6-state clock chain, with J₁ and J₂

An infinite chain has angles φ that are multiples of 60°. The energy is the sum over i of w = J₁·2cos(φᵢ − φᵢ₋₁) + J₂·2cos(φᵢ − φᵢ₋₂). Bound the least energy per site, E₀, over all sequences, for (J₁, J₂) = (−3, 1), (1, 2) and (−5, 1).

Only the turns φᵢ − φᵢ₋₁ matter. Write each as a digit, in units of 60°. A sequence is a walk v → v′ on 6 states, the last symbol, and w(x) is the cost of appending x. For any function u, u(v′) − u(v) telescopes, so E₀ ≥ min [w + u(v′) − u(v)] over all steps. Any cycle's mean cost is an upper bound, and the best u reaches the minimum mean cycle.

For (−3, 1), no step is cheaper than appending 0 to 3, so E₀ ≥ −6 − 2 = −8. Let fₖ(v) = min [w + fₖ₋₁(v′)], with f₀ = 0, be the least cost of k steps from v.

v | w(0) | w(1) | w(2) | w(3) | w(4) | w(5) | f₁ | f₂ | f₃ | f₄
0 | −4 | −2 | 2 | 4 | 2 | −2 | −4 | −8 | −12 | −16
1 | −5 | −4 | 1 | 5 | 4 | −1 | −5 | −9 | −13 | −17
2 | −7 | −5 | 2 | 7 | 5 | −2 | −7 | −11 | −15 | −19
3 | −8 | −4 | 4 | 8 | 4 | −4 | −8 | −12 | −16 | −20
4 | −7 | −2 | 5 | 7 | 2 | −5 | −7 | −11 | −15 | −19
5 | −5 | −1 | 4 | 5 | 1 | −4 | −5 | −9 | −13 | −17

Cutting the walk into free pieces of k steps gives E₀ ≥ min fₖ/k = −8, −6, −16/3, −5. Karp's algorithm finds the cycle (0), which gives E₀ ≤ −4, leaving gaps of 33%, 17%, 11%, 8.3%. Gaps are relative to the full range of the energy per site, from the minimum to the maximum mean cycle, 12. Take u = min [fₖ + 4k] over k = 0 to 4. Then no excess Δ = w + u(v′) − u(v) + 4 is negative:

v | u | Δ(0) | Δ(1) | Δ(2) | Δ(3) | Δ(4) | Δ(5)
0 | 0 | 0 | 1 | 3 | 4 | 3 | 1
1 | −1 | 0 | 0 | 3 | 6 | 6 | 3
2 | −3 | 0 | 1 | 6 | 10 | 9 | 4
3 | −4 | 0 | 3 | 9 | 12 | 9 | 3
4 | −3 | 0 | 4 | 9 | 10 | 6 | 1
5 | −1 | 0 | 3 | 6 | 6 | 3 | 0

Δ vanishes along 0 → 0, which repeats (0), so E₀ = 2J₁ + 2J₂ = −4. The only other such cycles, (1) and (5), share no state with it or each other, so there is no residual entropy. Now vary J₁ alone. As E₀ is concave, certificates at the crossings and limits (not shown) prove the whole table.

a ground state | E₀ | range
(0) | 2 + 2J₁ | J₁ ≤ −3
(1) | J₁ − 1 | −3 ≤ J₁ ≤ −1
(03) | −2 | −1 ≤ J₁ ≤ 1
(2) | −1 − J₁ | 1 ≤ J₁ ≤ 3
(3) | 2 − 2J₁ | J₁ ≥ 3

For (1, 2), no step is cheaper than appending 3 to 0, so E₀ ≥ −2 − 4 = −6.

v | w(0) | w(1) | w(2) | w(3) | w(4) | w(5) | f₁ | f₂ | f₃ | f₄
0 | 6 | 3 | −3 | −6 | −3 | 3 | −6 | −8 | −14 | −16
1 | 4 | −1 | −5 | −4 | 1 | 5 | −5 | −8 | −13 | −16
2 | 0 | −3 | −3 | 0 | 3 | 3 | −3 | −8 | −11 | −16
3 | −2 | −1 | 1 | 2 | 1 | −1 | −2 | −8 | −10 | −16
4 | 0 | 3 | 3 | 0 | −3 | −3 | −3 | −8 | −11 | −16
5 | 4 | 5 | 1 | −4 | −5 | −1 | −5 | −8 | −13 | −16

So E₀ ≥ min fₖ/k = −6, −4, −14/3, −4. Karp's algorithm finds the cycle (03), which gives E₀ ≤ −4, leaving gaps of 20%, 0, 6.7%, 0. Gaps are relative to the full range, 10. Take u = min [fₖ + 4k] over k = 0 to 4. Then no excess Δ = w + u(v′) − u(v) + 4 is negative:

v | u | Δ(0) | Δ(1) | Δ(2) | Δ(3) | Δ(4) | Δ(5)
0 | −2 | 10 | 8 | 3 | 0 | 3 | 8
1 | −1 | 7 | 3 | 0 | 1 | 6 | 9
2 | 0 | 2 | 0 | 1 | 4 | 7 | 6
3 | 0 | 0 | 2 | 5 | 6 | 5 | 2
4 | 0 | 2 | 6 | 7 | 4 | 1 | 0
5 | −1 | 7 | 9 | 6 | 1 | 0 | 3

Δ vanishes along 3 → 0 → 3, which repeats (03), so E₀ = −2J₂ = −4. The only other such cycles, (12) and (45), share no state with it or each other, so there is no residual entropy. Now vary J₁ alone.

a ground state | E₀ | range
(0) | 4 + 2J₁ | J₁ ≤ −6
(1) | J₁ − 2 | −6 ≤ J₁ ≤ −2
(03) | −4 | −2 ≤ J₁ ≤ 2
(2) | −2 − J₁ | 2 ≤ J₁ ≤ 6
(3) | 4 − 2J₁ | J₁ ≥ 6

For (−5, 1), no step is cheaper than appending 0 to 3, so E₀ ≥ −10 − 2 = −12.

v | w(0) | w(1) | w(2) | w(3) | w(4) | w(5) | f₁ | f₂ | f₃ | f₄
0 | −8 | −4 | 4 | 8 | 4 | −4 | −8 | −16 | −24 | −32
1 | −9 | −6 | 3 | 9 | 6 | −3 | −9 | −17 | −25 | −33
2 | −11 | −7 | 4 | 11 | 7 | −4 | −11 | −19 | −27 | −35
3 | −12 | −6 | 6 | 12 | 6 | −6 | −12 | −20 | −28 | −36
4 | −11 | −4 | 7 | 11 | 4 | −7 | −11 | −19 | −27 | −35
5 | −9 | −3 | 6 | 9 | 3 | −6 | −9 | −17 | −25 | −33

So E₀ ≥ min fₖ/k = −12, −10, −28/3, −9. Karp's algorithm finds the cycle (0), which gives E₀ ≤ −8, leaving gaps of 20%, 10%, 6.7%, 5.0%. Gaps are relative to the full range, 20. Take u = min [fₖ + 8k] over k = 0 to 4. Then no excess Δ = w + u(v′) − u(v) + 8 is negative:

v | u | Δ(0) | Δ(1) | Δ(2) | Δ(3) | Δ(4) | Δ(5)
0 | 0 | 0 | 3 | 9 | 12 | 9 | 3
1 | −1 | 0 | 2 | 9 | 14 | 12 | 5
2 | −3 | 0 | 3 | 12 | 18 | 15 | 6
3 | −4 | 0 | 5 | 15 | 20 | 15 | 5
4 | −3 | 0 | 6 | 15 | 18 | 12 | 3
5 | −1 | 0 | 5 | 12 | 14 | 9 | 2

Δ vanishes along 0 → 0, which repeats (0), so E₀ = 2J₁ + 2J₂ = −8. No other cycle ties. A cheapest fault, …(0) 10 (0)…, pays 3 on 0 → 1. Now vary J₁ alone.

a ground state | E₀ | range
(0) | 2 + 2J₁ | J₁ ≤ −3
(1) | J₁ − 1 | −3 ≤ J₁ ≤ −1
(03) | −2 | −1 ≤ J₁ ≤ 1
(2) | −1 − J₁ | 1 ≤ J₁ ≤ 3
(3) | 2 − 2J₁ | J₁ ≥ 3